11 repelling beads joined by 16 springs

Classical beads a to k move in three dimensions. Each of the springs ab, bc, bg, bh, cd, ci, ck, de, dk, ef, ej, ek, fg, fh, fi, gh has the energy r²/2, and each of the 55 pairs of beads adds 1/r, r being their distance. Springs can cross. Enclose the lowest energy E₀.

Bounds are rounded outwards (lower ones down, upper ones up), the best c down, and energies in other dimensions up. Unless stated otherwise, gaps come from the printed bounds, and shares of the gap are rounded so that they add up.

For any w > 0, 1/r ≥ m(w) − wr²/2 with m = (3/2)w^(1/3), and equality at w = 1/r³. Giving each pair a weight w leaves Σ m(w) plus a quadratic form in the positions, with the matrix Ω = L − L(w), where L is the springs' graph Laplacian and L(w) that of the weights. So Ω ⪰ 0 proves E₀ ≥ Σ m(w).

Equal weights. The degrees are 1, 4, 4, 3, 4, 4, 3, 3, 2, 1, 3, and det(λ − L) = λ(λ − 4)²(λ⁴ − 11λ³ + 36λ² − 39λ + 12)(λ⁴ − 13λ³ + 56λ² − 89λ + 44). Its lowest nonzero root, 0.51808, must cover the eigenvalue 11w of L(w), so w = 0.04709 (rounded down) and E₀ ≥ 29.79.

Paths. There are 16, 23, 13, 2, 1 pairs at graph distances D = 1, 2, 3, 4, 5. Try w = c/D³. By Cauchy–Schwarz a pair's r² is at most D times the sum of r² along a shortest path, so it loads each spring there by c/D², shared equally among such paths. The loads, divided by c, are
bc ef: 1 + 6/4 + (11/2)/9 + 1/16 + (1/2)/25 = 3.1936
ab ej: 1 + 3/4 + 4/9 + 1/16 + 1/25 = 2.2969
ci fi: 1 + 4/4 + 1/9 = 2.1111
cd ck fg fh: 1 + (5/2)/4 + (11/4)/9 + (1/2)/16 + (1/4)/25 = 1.9718
bg bh de ek: 1 + (5/2)/4 + (7/4)/9 + (1/2)/16 + (1/4)/25 = 1.8607
dk gh: 1
Loads up to 1 keep Ω ⪰ 0, so c ≈ 0.3131. The unrounded c gives m ≈ 1.0186, 0.5093, 0.3395, 0.2546, 0.2037 and E₀ ≥ 33.13. Testing Ω directly allows c = 0.4626, for 37.74.

Free weights. E is convex in the Gram matrix of the beads, so its minimum in 10 dimensions is easy to find, and its unrounded distances give the best w, here rounded down.
pairs | D | r | w | m | r in 3D
ab ej | 1 | 1.363 | 0.394 | 1.0997 | 1.36
bc ef | 1 | 1.734 | 0.191 | 0.8638 | 1.74
bg bh de ek | 1 | 1.234 | 0.532 | 1.2154 | 1.23–1.24
cd ck fg fh | 1 | 1.290 | 0.465 | 1.1621 | 1.29–1.30
ci fi | 1 | 1.284 | 0.472 | 1.1679 | 1.28
dk gh | 1 | 0.918 | 1.29 | 1.6329 | 0.91
ac fj | 2 | 2.841 | 0.0436 | 0.5279 | 2.85
ag ah dj jk | 2 | 2.328 | 0.0792 | 0.6442 | 2.32–2.34
bd bk eg eh | 2 | 2.843 | 0.0435 | 0.5275 | 2.72–3.00
bf ce | 2 | 1.828 | 0.163 | 0.8194 | 1.82
bi ei | 2 | 2.050 | 0.116 | 0.7315 | 2.03
cf | 2 | 1.683 | 0.209 | 0.8902 | 1.69
cg ch df fk | 2 | 2.231 | 0.0901 | 0.6725 | 2.22–2.27
di gi hi ik | 2 | 2.050 | 0.116 | 0.7315 | 1.85–2.23
ad ak gj hj | 3 | 3.956 | 0.0161 | 0.3788 | 3.80–4.13
af cj | 3 | 3.181 | 0.031 | 0.4712 | 3.18
ai ij | 3 | 3.267 | 0.0286 | 0.4587 | 3.25
be | 3 | 3.032 | 0.0358 | 0.4944 | 3.04
dg dh gk hk | 3 | 3.095 | 0.0337 | 0.4845 | 2.83–3.29
ae bj | 4 | 4.326 | 0.0123 | 0.3463 | 4.34
aj | 5 | 5.624 | 0.00562 | 0.2667 | 5.64
Ω has the diagonal 0.294, 1.937, 1.78, 0.301, 1.937, 1.78, 0.301, 0.301, 0.303, 0.294, 0.301, and exact elimination finds only the positive pivots 0.294, 0.689, 1.02, 0.09, 0.262, 0.582, 0.006, 0.002, 0.002, 0.003. So E₀ ≥ 41.155. Weights of 14 digits (<0.01 s) give 41.180, and with the best of 150 descents in 3D,
41.180 ≤ E₀ ≤ 41.222.

Relative to the upper bound, the gap is 28% with equal weights, 20% with paths, 8.4% with the best c and 0.10% with free weights. The relaxed optimum spans 5 dimensions (numerically), with Σx² = 25.0, 6.01, 2.08, 0.421, 0.421 along its principal axes. The trial has Σx² = 25.3, 6.09, 2.73. Of the gap, from unrounded values, 0.4% is the quadratic form Ω, and the tangents lose 99.6%, led by the rows of di (61.8%), dg (15.3%) and bd (12.2%). The best energies found in 1D (48.627) and in 2D (42.270) obey the same bound.